Glauber dynamics of the Ising antiferromagnet in a field on the Shastry–Sutherland lattice

Every site of the Shastry–Sutherland lattice (each site has 4 axial bonds and 1 diagonal bond) has a spin + or −. A configuration's weight has a factor 4/5 per axial bond with equal spins, 2/5 per diagonal bond with equal spins and 5 per +. At rate 1 each site is redrawn given the rest. Bound the generator's least nonzero decay rate Δ, for all large periodic systems whose sides are multiples of 6 cells.

All bounds and ranges are rounded outwards (lower limits down, upper ones up). The percentage width comes from the printed bounds.

Dobrushin's bound. A one-site difference between two coupled copies heals at rate 1. It spreads to a neighbour no faster than its influence, the total variation by which it changes that neighbour's law. So Δ ≥ 1 − Σ influence. Throughout, outside neighbours are treated as independent, even if shared or adjacent, which only adds cases. A site's law, as one neighbour (the partner) changes, with one row for each value of its odds:
other neighbours | odds +:− without the partner | P(+) if the partner is +, − | influence (decimals rounded up)
axial bond:
axial +++, diagonal + | 128:125 | 512/1137, 32/57 | 800/7201
axial +++, diagonal − | 32:5 | 128/153, 8/9 | 8/153
axial ++−, diagonal + | 8:5 | 32/57, 2/3 | 2/19
axial ++−, diagonal − | 10:1 | 8/9, 25/27 | 1/27
axial +−−, diagonal + | 5:2 | 2/3, 25/33 | 1/11
axial +−−, diagonal − | 125:8 | 25/27, 625/657 | 50/1971
axial −−−, diagonal + | 125:32 | 25/33, 625/753 | 200/2761
axial −−−, diagonal − | 3125:128 | 625/657, 15625/16137 | 0.0170
diagonal bond:
axial ++++ | 256:125 | 512/1137, 128/153 | 0.3863
axial +++− | 16:5 | 32/57, 8/9 | 56/171
axial ++−− | 5:1 | 2/3, 25/27 | 7/27
axial +−−− | 125:16 | 25/33, 625/657 | 1400/7227
axial −−−− | 3125:256 | 625/753, 15625/16137 | 0.1383
With the largest influences rounded up, 1 − (4·0.1111 + 1·0.3863) gives Δ ≥ 0.1693.

Pairs. Minus the generator is a sum H of projectors hₓ = 1 − (conditional average over site x), which commute unless adjacent, so H² ≥ H + Σ{h,h′} over bonds. Also {h,h′} ≥ −c(h + h′), with c the two sites' maximal correlation given the rest. The largest distinct values:
bond | their odds without each other | joint weights | c²
axial | 128:125, 128:125 | [[16384,20000], [20000,15625]] | 0.01234
diagonal | 256:125, 256:125 | [[65536,80000], [80000,15625]] | 0.1492
So the largest c on each bond equals the largest influence, and this gains nothing on Dobrushin.

The coefficient of h may depend on the other sites, which h leaves alone. An exact check shows {h,h′} + ah + a′h′ ≥ 0 with these a, listed by the site's odds without its partner, for partner +, −:
axial bond: 128:125 → 0.08, 0.15; 3125:128 → 0.02, 0.04; 32:5 → 0.06, 0.09; 125:8 → 0.03, 0.06; 125:32 → 0.06, 0.14; 8:5 → 0.08, 0.15; 10:1 → 0.04, 0.08; 5:2 → 0.08, 0.15
diagonal bond: 256:125 → 0.36, 0.48; 3125:256 → 0.13, 0.53; 16:5 → 0.3, 0.49; 125:16 → 0.18, 0.5; 5:1 → 0.24, 0.49
Over its bonds, a site's a add up, for example, to 4·0.08 + 0.36 = 0.68 amid axial ++++, diagonal +; 0.15 + 3·0.08 + 0.3 = 0.69 amid axial +++−, diagonal +; 2·0.15 + 2·0.08 + 0.24 = 0.7 amid axial ++−−, diagonal +; 4·0.06 + 0.48 = 0.72 amid axial ++++, diagonal −; 0.09 + 3·0.04 + 0.49 = 0.7 amid axial +++−, diagonal −; 2·0.03 + 2·0.08 + 0.49 = 0.71 amid axial ++−−, diagonal −; 0.06 + 3·0.15 + 0.18 = 0.69 amid axial +−−−, diagonal +. The largest possible sum is 0.72, so Δ ≥ 0.28.

Clusters. A semidefinite program shares the products in H² among the bonds and the connected sets of k sites, so that each set's Σb{h,h′} + Σah is ≥ 0 for every boundary. Then Δ ≥ 1 − Σa, summed over the sets that contain a site.
k | shapes | boundary cases | Δ ≥ (each a constant) | Δ ≥ (each a depends on the neighbours) | unknowns in the latter | seconds
2 | 2 | 51 | 0.1693 | 0.324 | 26 | 0.04
3 | 3 | 487 | 0.556 | 0.591 | 143 | 1
Without the positive products of non-neighbours, k = 3 gives 0.589.

Upper bound. Δ ≤ ⟨H²⟩/⟨H⟩ for any test function. Take Σεₓuₓ, with u = 1, −1 on +, − and ε having phases in multiples of π/3 whose differences have mean cosine −1/2 on axial bonds and −1/2 on diagonal bonds (averaging over the pattern's symmetric images gives every such bond that mean). With dₓ = hₓuₓ, the ratio is 1 + 2Σ_bonds Re(ε*ε′)⟨dd′⟩/Σ_sites |ε|²⟨d²⟩. Each average lies between its extremes over all boundary conditions of a surrounding patch:
patch | ⟨d²⟩ | ⟨dd′⟩ axial | ⟨dd′⟩ diagonal | Δ ≤
9 sites (0.03 s) | 0.693 to 0.864 | 0.0552 to 0.0821 | 0.204 to 0.283 | 0.755
14 sites (0.06 s) | 0.708 to 0.819 | 0.0562 to 0.0771 | 0.206 to 0.273 | 0.737
20 sites (1 s) | 0.74 to 0.77 | 0.0595 to 0.0707 | 0.226 to 0.24 | 0.699
Per cell, the last is 1 + (−8·0.0595 − 2·0.226)/(4·0.77). So 0.591 ≤ Δ ≤ 0.699, a width of 15% of the upper bound.